Which excitation classes a density-matrix bound needs: NCCHS, (6e, 6o)

The model geometry is planar Cs, with these bond lengths in Å: C1–S 1.61; C1–C2 1.43; C2–N 1.16; C1–H 1.10. Angles: C1–C2–N 180°, S–C1–C2 124°, H–C1–C2 114°. H is the Coulomb Hamiltonian of 6 electrons in the 6 natural orbitals of a ¹A′ CASSCF/cc-pVDZ solution, with 15 inner orbitals (13 a′, 2 a″) kept full. This finite model is defined by its integrals in double precision, and its lower bounds say nothing about the continuum.

Orbitals (Cs labels; main atomic weights):
1 (a′): σ(C1–H); H 1s 38%, C1 2p 30%, C1 2s 25%
2 (a′): σ(C1–S); S 3p 45%, C1 2p 41%
3 (a″): π(C1–S); S 3p 53%, C1 2p 44%
4 (a″): π*(C1–S); C1 2p 51%, S 3p 45%
5 (a′): σ*(C1–S); S 3p 40%, C1 2s 25%, C1 2p 17%
6 (a′): σ*(C1–H); H 1s 52%, C1 2p 31%

The determinant Φ with occupations |222000⟩ lies at −528.2581 hartree. E is H's lowest singlet eigenvalue, in millihartree (mEh) from there, and −E will be called the correlation energy. If operators are sorted by whether each index is filled or empty in Φ, which classes tighten the lower bound?

Energy bounds are rounded outwards (lower ones down, upper ones up). The gaps and percentages that follow come from the printed numbers.

⟨H⟩ is linear in the one- and two-electron density matrices (the moments), so its minimum under conditions that every state obeys is a lower bound, here certified in interval arithmetic. The minimizing moments are called the optimum. With annihilators a, occupations n = a†a and their total N, ⟨B†B⟩ ≥ 0 for any linear combination B of monomials aa (D), a†a† (Q) or a†a (G). For aaa (T1) or a†aa (T2), the three-electron terms cancel in ⟨B†B + BB†⟩ ≥ 0. The moments are spin-invariant, and obey the sum rules ⟨X(N − 6)⟩ = ⟨XS_z⟩ = 0 for X = 1 or a†a.

Full CI (95 ¹A′ functions) gives a state Ψ with the leading weights |222000⟩ 0.935, |220200⟩ 0.035, |211110⟩ 0.011, |022002⟩ 0.0045, |202020⟩ 0.0033, |112002⟩ 0.0018 and occupations 1.980, 1.975, 1.913, 0.087, 0.025, 0.020. Ψ proves E ≤ −79.472 and is numerically exact, so a lower bound's gap to that is its own slack. DQG gives E ≥ −84.95 in 0.07 s, a gap of 5.478 mEh, or 6.9% of the correlation energy.

Write o for an annihilator on the filled orbitals 1, 2 and 3, and v for one on the empty 4, 5 and 6. The column Φ has ⟨B†B⟩, or ⟨B†B + BB†⟩, in Φ for a monomial B on distinct spin orbitals. Moments are uncertified. Barring one class of monomials from the B of DQG gives:
class | monomials | Φ | E ≥ without it | factor on the gap
oo (D) | C(6,2) = 15 | 1 | −87.63 | ×1.49
ov (D) | 6×6 = 36 | 0 | −85.25 | ×1.05
vv (D) | C(6,2) = 15 | 0 | −87.63 | ×1.49
o†o† (Q) | C(6,2) = 15 | 0 | −87.38 | ×1.44
o†v† (Q) | 6×6 = 36 | 0 | −85.26 | ×1.06
v†v† (Q) | C(6,2) = 15 | 1 | −87.38 | ×1.44
o†o (G) | 6×6 = 36 | 0 | −98.42 | ×3.46
o†v (G) | 6×6 = 36 | 0 | −317 | ×43.4
v†o (G) | 6×6 = 36 | 1 | −317 | ×43.4
v†v (G) | 6×6 = 36 | 0 | −98.08 | ×3.40

Without vv, the optimum violates D, for example on orbitals 3 [π(C1–S)], 4 [π*(C1–S)] and 6 [σ*(C1–H)]. Take B₁ = a₃↓a₃↑, B₂ = a₄↓a₄↑ and B₃ = a₆↓a₆↑.
rounded mean of | Ψ | optimum
B₁†B₁ = n₃↑n₃↓ | 0.949 | 0.947
B₂†B₂ = n₄↑n₄↓ | 0.036 | 0.042
B₃†B₃ = n₆↑n₆↓ | 0.007 | 0.008
B₁†B₂ = a†₃↑a†₃↓a₄↓a₄↑ | −0.184 | −0.196
B₁†B₃ = a†₃↑a†₃↓a₆↓a₆↑ | −0.003 | −0.014
B₂†B₃ = a†₄↑a†₄↓a₆↓a₆↑ | 0.002 | −0.012
For B = B₁ + 4B₂ + 3B₃, the last column gives ⟨B†B⟩ = 0.947 + 16×0.042 + 9×0.008 − 8×0.196 − 6×0.014 − 24×0.012 = −0.249, against 0.146 in Ψ.

Without o†o†, the optimum violates Q, for example on orbitals 1 [σ(C1–H)], 3 [π(C1–S)] and 4 [π*(C1–S)]. Take B₁ = a†₄↑a†₄↓, B₂ = a†₃↑a†₃↓ and B₃ = a†₁↑a†₁↓.
rounded mean of | Ψ | optimum
B₁†B₁ = (1−n₄↑)(1−n₄↓) = 1 − n₄↑ − n₄↓ + n₄↑n₄↓ | 0.949 | 0.947
B₂†B₂ = (1−n₃↑)(1−n₃↓) = 1 − n₃↑ − n₃↓ + n₃↑n₃↓ | 0.036 | 0.045
B₃†B₃ = (1−n₁↑)(1−n₁↓) = 1 − n₁↑ − n₁↓ + n₁↑n₁↓ | 0.007 | 0.008
B₁†B₂ = a₄↓a₄↑a†₃↑a†₃↓ = a†₃↑a†₃↓a₄↓a₄↑ | −0.184 | −0.196
B₁†B₃ = a₄↓a₄↑a†₁↑a†₁↓ = a†₁↑a†₁↓a₄↓a₄↑ | −0.018 | −0.065
B₂†B₃ = a₃↓a₃↑a†₁↑a†₁↓ = a†₁↑a†₁↓a₃↓a₃↑ | 0.004 | −0.006
For B = B₁ + 3B₂ + 3B₃, the last column gives ⟨B†B⟩ = 0.947 + 9×0.045 + 9×0.008 − 6×0.196 − 6×0.065 − 18×0.006 = −0.250, against 0.196 in Ψ.

Without o†v, the optimum violates G, for example on orbitals 1 [σ(C1–H)], 2 [σ(C1–S)], 3 [π(C1–S)], 4 [π*(C1–S)], 5 [σ*(C1–S)] and 6 [σ*(C1–H)]. Take B₁ = a†₅↑a₂↑, B₂ = a†₃↑a₄↑ and B₃ = a†₁↑a₆↑.
rounded mean of | Ψ | optimum
B₁†B₁ = n₂↑(1−n₅↑) = n₂↑ − n₂↑n₅↑ | 0.985 | 0.932
B₂†B₂ = (1−n₃↑)n₄↑ = n₄↑ − n₃↑n₄↑ | 0.042 | 0.069
B₃†B₃ = (1−n₁↑)n₆↑ = n₆↑ − n₁↑n₆↑ | 0.007 | 0.067
B₁†B₂ = a†₂↑a₅↑a†₃↑a₄↑ = −a†₂↑a†₃↑a₅↑a₄↑ | 0.038 | 0.225
B₁†B₃ = a†₂↑a₅↑a†₁↑a₆↑ = −a†₁↑a†₂↑a₆↑a₅↑ | 0.015 | 0.249
B₂†B₃ = a†₄↑a₃↑a†₁↑a₆↑ = −a†₁↑a†₄↑a₆↑a₃↑ | 0.008 | 0.000
For B = B₁ − 2B₂ − 2B₃, the last column gives ⟨B†B⟩ = 0.932 + 4×0.069 + 4×0.067 − 4×0.225 − 4×0.249 + 8×0.000 = −0.420, against 1.033 in Ψ.

Now add one three-index class to DQG. An eigenvalue is the least value of a condition's mean square over B with coefficients of norm 1, here at the DQG optimum (– if above −10⁻⁵).
class | monomials | Φ | eigenvalue | E ≥ | gap closed
ooo (T1) | C(6,3) = 20 | 1 | – | −84.95 | 0%
oov (T1) | C(6,2)×6 = 90 | 0 | −0.0037 | −82.12 | 52%
ovv (T1) | 6×C(6,2) = 90 | 0 | −0.0035 | −82.50 | 45%
vvv (T1) | C(6,3) = 20 | 1 | – | −84.95 | 0%
o†oo (T2) | 6×C(6,2) = 90 | 0 | −0.00074 | −84.91 | 0.7%
o†ov (T2) | 6×6×6 = 216 | 0 | −0.0046 | −82.73 | 41%
o†vv (T2) | 6×C(6,2) = 90 | 1 | – | −84.95 | 0%
v†oo (T2) | 6×C(6,2) = 90 | 1 | – | −84.95 | 0%
v†ov (T2) | 6×6×6 = 216 | 0 | −0.0043 | −82.75 | 40%
v†vv (T2) | 6×C(6,2) = 90 | 0 | −0.0012 | −84.92 | 0.5%

Within oov, the DQG optimum violates T1, for example on orbitals 2 [σ(C1–S)], 3 [π(C1–S)] and 5 [σ*(C1–S)]. Take B₁ = a₅↓a₃↑a₂↑ and B₂ = a₅↑a₃↓a₂↑ (braces are anticommutators).
rounded mean of | Ψ | DQG
{B₁†, B₁} = n₂↑n₃↑n₅↓ + (1−n₂↑)(1−n₃↑)(1−n₅↓) = 1 − n₂↑ − n₃↑ − n₅↓ + n₂↑n₃↑ + n₂↑n₅↓ + n₃↑n₅↓ | 0.0050 | 0.0032
{B₂†, B₂} = n₂↑n₃↓n₅↑ + (1−n₂↑)(1−n₃↓)(1−n₅↑) | 0.0029 | 0.0004
{B₁†, B₂} = [n₂↑ + (1−n₂↑)]a†₃↑a†₅↓a₅↑a₃↓ = a†₃↑a†₅↓a₅↑a₃↓ | 0.0017 | 0.0027
In the last column the cross term's size exceeds the Cauchy–Schwarz limit √(0.0032×0.0004) = 0.0011. For B = B₁ − B₂, ⟨B†B + BB†⟩ = 0.0032 + 0.0004 − 2×0.0027 = −0.0018, against 0.0045 in Ψ. Alone, this 2×2 block gains next to nothing.

Two classes in the same B also bring their cross terms. The best six of the 21 pairs within T1 or T2:
pair | their separate shares | E ≥ | gap closed
oov with ovv | 52% and 45% | −81.390 | 65%
o†oo with v†ov | 0.7% and 40% | −81.50 | 63%
o†ov with v†vv | 41% and 0.5% | −81.51 | 63%
o†ov with v†ov | 41% and 40% | −81.55 | 62%
oov with vvv | 52% and 0% | −81.58 | 62%
ovv with ooo | 45% and 0% | −81.61 | 61%

Across oov and ovv, the DQG optimum violates T1, for example on orbitals 1 [σ(C1–H)], 2 [σ(C1–S)], 3 [π(C1–S)], 4 [π*(C1–S)] and 5 [σ*(C1–S)]. Take B₁ = a₅↑a₁↓a₁↑, B₂ = a₅↑a₂↑a₁↓ and B₃ = a₅↑a₄↑a₃↓.
rounded mean of | Ψ | DQG
{B₁†, B₁} = n₁↑n₁↓n₅↑ + (1−n₁↑)(1−n₁↓)(1−n₅↑) = 1 − n₁↑ − n₁↓ − n₅↑ + n₁↑n₁↓ + n₁↑n₅↑ + n₁↓n₅↑ | 0.01547 | 0.01471
{B₂†, B₂} = n₁↓n₂↑n₅↑ + (1−n₁↓)(1−n₂↑)(1−n₅↑) | 0.00258 | 0.00148
{B₃†, B₃} = n₃↓n₄↑n₅↑ + (1−n₃↓)(1−n₄↑)(1−n₅↑) | 0.00390 | 0.00135
{B₁†, B₂} = −[n₁↓n₅↑ − (1−n₁↓)(1−n₅↑)]a†₁↑a₂↑ = (1 − n₁↓ − n₅↑)a†₁↑a₂↑ | −0.00470 | −0.00324
{B₁†, B₃} = [n₅↑ + (1−n₅↑)]a†₁↑a†₁↓a₄↑a₃↓ = a†₁↑a†₁↓a₄↑a₃↓ | 0.00009 | 0.00109
{B₂†, B₃} = [n₅↑ + (1−n₅↑)]a†₁↓a†₂↑a₄↑a₃↓ = a†₁↓a†₂↑a₄↑a₃↓ | −0.00005 | 0.00130
For B = B₁ + 3B₂ − 3B₃, the last column gives ⟨B†B + BB†⟩ = 0.01471 + 9×0.00148 + 9×0.00135 − 6×0.00324 − 6×0.00109 − 18×0.00130 = −0.00920, against 0.04595 in Ψ. Alone, this 3×3 block gains next to nothing.

Across o†oo and v†ov, the DQG optimum violates T2, for example on orbitals 2 [σ(C1–S)], 3 [π(C1–S)], 4 [π*(C1–S)] and 5 [σ*(C1–S)]. Take B₁ = a†₂↓a₃↓a₃↑ and B₂ = a†₅↓a₄↑a₃↓.
rounded mean of | Ψ | DQG
{B₁†, B₁} = (1−n₂↓)n₃↑n₃↓ + n₂↓(1−n₃↑)(1−n₃↓) = n₂↓ − n₂↓n₃↑ − n₂↓n₃↓ + n₃↑n₃↓ | 0.0415 | 0.0459
{B₂†, B₂} = n₃↓n₄↑(1−n₅↓) + (1−n₃↓)(1−n₄↑)n₅↓ | 0.0048 | 0.0015
{B₁†, B₂} = −[n₃↓ + (1−n₃↓)]a†₃↑a†₅↓a₄↑a₂↓ = −a†₃↑a†₅↓a₄↑a₂↓ | −0.0099 | −0.0116
In the last column the cross term's size exceeds the Cauchy–Schwarz limit √(0.0459×0.0015) = 0.0083. For B = B₁ + 3B₂, ⟨B†B + BB†⟩ = 0.0459 + 9×0.0015 − 6×0.0116 = −0.0102, against 0.0253 in Ψ. Alone, this 2×2 block gives E ≥ −84.91, closing 0.7% of the gap.

From the best pair, classes are added according to the eigenvalue that they expose at the last optimum.
added | eigenvalue | spin-adapted operators | E ≥ | gap over −E | DQG gap closed | seconds
oov, ovv | −0.0046 | 72 | −81.390 | 2.4% | 65% | 0.1
ooo | −0.00085 | 81 | −80.798 | 1.7% | 76% | 0.1
o†ov | −0.00036 | 162 | −80.726 | 1.6% | 77% | 0.2
v†oo | −0.00051 | 198 | −80.605 | 1.4% | 79% | 0.2
v†vv | −0.00036 | 234 | −80.313 | 1.1% | 85% | 0.2
v†ov | −0.00040 | 315 | −79.967 | 0.62% | 91% | 0.4
o†vv | −0.00018 | 351 | −79.876 | 0.51% | 93% | 0.5
o†oo | −0.00020 | 387 | −79.687 | 0.27% | 96% | 0.6
vvv | not calculated | 396 | −79.686 | 0.27% | 96% | 0.5

With 18% of the operators, oov and ovv bring 68% of what all of T1 and T2 bring.